Sharing out the kinetic energy in Li₂H₅¹⁰⁺ as a centred square bipyramid

Nucleus 1 (charge 1) is at (0,0,0); nuclei 2–5 (charge 1) are at height z = 0, 1 from the z axis, at azimuths 0°, 90°, 180° and 270°; nucleus 6 (charge 3) is at (0,0,1.2); nucleus 7 (charge 3) is at (0,0,−1.2). They are held fixed. An electron in ℝ³, at distances r₁, …, r₇ from them, has H = −½Δ − 1/r₁ − … − 1/r₅ − 3/r₆ − 3/r₇ in atomic units. How well do fragments of fewer than 7 nuclei bound its ground energy E from below?

Bounds are rounded outwards (lower ones down, upper ones up). Gaps, and the percentages of them closed, come from the printed bounds.

The point group D₄h makes the sites within {2–5} and {6,7} equivalent. The distances are
site | to 1 | to 2 | to 3 | to 4 | to 5 | to 6 | to 7
1 | 0 | 1 | 1 | 1 | 1 | 1.2 | 1.2
2 | 1 | 0 | 1.41 | 2 | 1.41 | 1.56 | 1.56
6 | 1.2 | 1.56 | 1.56 | 1.56 | 1.56 | 0 | 2.4

If H is an average of Hamiltonians with charges on fewer sites, E is at least the average of their ground energies, since H's ground state is a trial state for each of these fragments. If each fragment's weight is shared among its images under D₄h, it's enough to match the total charges 1 on {1}, 4 on {2–5} and 6 on {6,7}. Single atoms do best with charge 11 each and the weights 1/11, 4/11 and 6/11, which gives E ≥ −60.5. For more sites, a search with linear programs picks weights, and charges in steps of 0.5. Beyond pairs it skips some sets of sites, favouring the most spread out. Pairs are certified in spheroidal coordinates, larger fragments by Birman–Schwinger.

With nearest-neighbour pairs:
−½Δ − 1.5/r₁ − 10/r₆ (sites 1.2 apart) ≥ −51.26, weight 2/5
−½Δ − 2/r₁ − 10/r₆ ≥ −51.67, weight 1/5
−½Δ − 10/r₂ ≥ −50, weight 2/5
The charges add up: (2/5)(1.5) + (1/5)(2) = 1 on {1}; (2/5)(10) = 4 on {2–5}; (2/5)(10) + (1/5)(10) = 6 on {6,7}. So E ≥ −(2/5)(51.26) − (1/5)(51.67) − (2/5)(50) ≥ −50.84.

With all pairs:
−½Δ − 5.5/r₁ − 5.5/r₆ (sites 1.2 apart) ≥ −19.94, weight 2/11
−½Δ − 5.5/r₂ − 5.5/r₄ (sites 2 apart) ≥ −17.89, weight 4/11
−½Δ − 5.5/r₆ − 5.5/r₇ (sites 2.4 apart) ≥ −17.42, weight 5/11
The charges add up: (2/11)(5.5) = 1 on {1}; (4/11)(11) = 4 on {2–5}; (2/11)(5.5) + (5/11)(11) = 6 on {6,7}. So E ≥ −(2/11)(19.94) − (4/11)(17.89) − (5/11)(17.42) ≥ −18.05.

With triples:
−½Δ − 3.5/r₁ − 4/r₆ − 4/r₇ (sites 1.2, 1.2, 2.4 apart) ≥ −13.28, weight 2/7
−½Δ − 3.5/r₂ − 3.5/r₄ − 3.5/r₆ (sites 2, 1.56, 1.56 apart) ≥ −10.84, weight 12/49
−½Δ − 4/r₂ − 4/r₄ − 4/r₆ ≥ −13.30, weight 1/7
−½Δ − 3.5/r₂ − 3.5/r₆ − 3.5/r₇ (sites 1.56, 1.56, 2.4 apart) ≥ −10.76, weight 16/49
The charges add up: (2/7)(3.5) = 1 on {1}; (12/49)(7) + (1/7)(8) + (16/49)(3.5) = 4 on {2–5}; (2/7)(8) + (12/49)(3.5) + (1/7)(4) + (16/49)(7) = 6 on {6,7}. So E ≥ −(2/7)(13.28) − (12/49)(10.84) − (1/7)(13.30) − (16/49)(10.76) ≥ −11.87.

With quadruples:
−½Δ − 2/r₁ − 2/r₂ − 3/r₆ − 3/r₇ (sites 1, 1.2, 1.2, 1.56, 1.56, 2.4 apart) ≥ −9.53, weight 1/2
−½Δ − 3/r₂ − 3/r₄ − 3/r₆ − 3/r₇ (sites 2, 1.56, 1.56, 1.56, 1.56, 2.4 apart) ≥ −10.44, weight 1/2
The charges add up: (1/2)(2) = 1 on {1}; (1/2)(2) + (1/2)(6) = 4 on {2–5}; (1/2)(6) + (1/2)(6) = 6 on {6,7}. So E ≥ −(1/2)(9.53) − (1/2)(10.44) ≥ −9.99.

All 7 nuclei together, with 18 Sturmian shells each, give −9.614 ≤ E ≤ −9.576 in 2.6 s. Gaps are measured from −9.576.
fragments | site sets tried | lower | gap/(−E) | previous gap closed | added time
atoms | 3 | −60.5 | 532% | – | –
nearest-neighbour pairs | 2 | −50.84 | 431% | 19% | 0.8 s
all pairs | 6 | −18.05 | 88% | 79% | 0.3 s
triples | 7 | −11.87 | 24% | 73% | 20 s
quadruples | 7 | −9.99 | 4.3% | 82% | 20 s

By weight, the chosen pairs are 2.04 apart, against 1.47 over all 21 pairs. Searching again without one pair and its equivalents takes −18.05 to −21.42 for {6,7}, −18.50 for {2,4} and −18.23 for {1,6}. The pair bound lets each fragment choose its own state, with these uncertified moments:
state | ⟨−½Δ⟩ | ⟨1/r⟩ at 1 | ⟨1/r⟩ at 2–5 | ⟨1/r⟩ at 6,7
{1,6}, charges 5.5, 5.5 | 14.2 | 3.10 | – | 3.10
{2,4}, charges 5.5, 5.5 | 15.1 | – | 3.00 | –
{6,7}, charges 5.5, 5.5 | 15.1 | – | – | 2.96
all 7 | 3.1 | 1.22 | 0.777 | 1.40
On average they pay 14.9 of kinetic energy for 33.0 of attraction, where the real state pays 3.1 for 12.7.

The nuclei repel by at least 31.94, so the −18.05 from all pairs, unlike the atoms' bound, puts this geometry above −4.5, the energy of Li²⁺ and 6 distant bare nuclei.